Six strictly correlated electrons in a row of three Gaussian dots

On a continuous line, the density ρ is a sum of normalized peaks, with weights 3 for exp(−0.5x²), 1.9 for exp(−(x − 4)²) and 1.1 for exp(−(x − 7)²). Pairs at distance d repel with w = 1/(d + 1). V is the least mean repulsion of any plan, a joint distribution of the six positions with density ρ.

Bounds on the repulsion are rounded outwards (lower ones down, upper ones up). Gaps come from the printed numbers.

Let N(x) be the mean number to the left of x. For falling, convex w, Seidl's plan is optimal (Colombo, De Pascale and Di Marino): draw t uniformly from (0, 1), and put the electrons where N(x) = t, t + 1, t + 2, t + 3, t + 4 and t + 5. It keeps the count in every interval as steady as whole numbers allow. Here the electrons' territories meet at x = −0.43, 0.43, 2.41, 4.05 and 6.07.

To bound its energy, cut t into K equal slices. Since w is convex, a pair's mean repulsion in a slice is at least w at its mean distance (Jensen), and at most the chord of w there, drawn across all distances that the positions' ranges allow (w at the least, if they are unbounded). For K = 5, with the chords from unrounded positions:
t | ranges of the positions | mean positions | repulsion ≥ | ≤
0 to 0.2 | −∞ to −1.50, −0.43 to −0.25, 0.43 to 0.62, 2.41 to 3.12, 4.05 to 4.24, 6.07 to 6.57 | −1.940, −0.341, 0.525, 2.841, 4.141, 6.347 | 3.816 | 4.057
0.2 to 0.4 | −1.50 to −1.11, −0.25 to −0.08, 0.62 to 0.84, 3.12 to 3.43, 4.24 to 4.45, 6.57 to 6.92 | −1.29, −0.17, 0.73, 3.29, 4.34, 6.75 | 3.947 | 3.981
0.4 to 0.6 | −1.11 to −0.84, −0.08 to 0.08, 0.84 to 1.11, 3.43 to 3.66, 4.45 to 4.71, 6.92 to 7.25 | −0.970, 0.000, 0.970, 3.551, 4.572, 7.081 | 3.960 | 3.990
0.6 to 0.8 | −0.84 to −0.62, 0.08 to 0.25, 1.11 to 1.50, 3.66 to 3.86, 4.71 to 5.13, 7.25 to 7.64 | −0.729, 0.168, 1.289, 3.762, 4.894, 7.433 | 3.896 | 3.934
0.8 to 1 | −0.62 to −0.43, 0.25 to 0.43, 1.50 to 2.41, 3.86 to 4.05, 5.13 to 6.07, 7.64 to ∞ | −0.525, 0.341, 1.872, 3.953, 5.587, 8.027 | 3.689 | 3.912

Averaging over the slices, with the last upper bound standing for V in gap/V:
K | V ≥ | V ≤ | gap/V | time
1 | 3.84 | 6.44 | 67% | 0.02 s
2 | 3.84 | 4.43 | 15% | 0.03 s
5 | 3.8616 | 3.9748 | 2.9% | 0.06 s
20 | 3.8659 | 3.8773 | 0.29% | 0.2 s
100 | 3.86640 | 3.86752 | 0.029% | 0.9 s
500 | 3.866456 | 3.866600 | 0.0037% | 5 s

The dual certificate is the Kantorovich potential u, whose slope at x is the leftward force from the other electrons when one is at x. With u(−∞) = 0, uncertified and from unrounded positions:
x | ρ | N(x) | the others | u′ | u
−2 | 0.16 | 0.068 | −0.4, 0.5, 2.8, 4.1, 6.3 | 0.29 | 1.11
−1 | 0.73 | 0.476 | 0.0, 0.9, 3.5, 4.5, 7.0 | 0.44 | 1.48
0 | 1.2 | 1.500 | −1.0, 1.0, 3.6, 4.6, 7.1 | 0.10 | 1.81
1 | 0.73 | 2.524 | −0.9, 0.0, 3.6, 4.6, 7.1 | −0.23 | 1.69
2 | 0.18 | 2.936 | −0.5, 0.4, 4.0, 5.8, 8.1 | −0.05 | 1.54
3 | 0.41 | 3.145 | −1.7, −0.3, 0.6, 4.2, 6.5 | 0.09 | 1.56
4 | 1.1 | 3.950 | −0.5, 0.4, 2.1, 5.9, 8.2 | −0.04 | 1.67
5 | 0.41 | 4.753 | −0.7, 0.2, 1.4, 3.8, 7.5 | −0.23 | 1.43
6 | 0.25 | 4.982 | −0.4, 0.4, 2.3, 4.0, 8.5 | −0.12 | 1.27
7 | 0.62 | 5.450 | −1.0, 0.0, 0.9, 3.5, 4.5 | −0.18 | 1.08
8 | 0.23 | 5.913 | −0.5, 0.4, 1.9, 4.0, 5.7 | −0.17 | 0.91

Moving the peaks, with their shapes fixed (K = 200):
centres | V ≥ | V ≤
0, 2, 3.5 | 5.42240 | 5.42300
0, 3, 5.25 | 4.45681 | 4.45731
0, 6, 10.5 | 3.22547 | 3.22597
0, 8, 14 | 2.88451 | 2.88515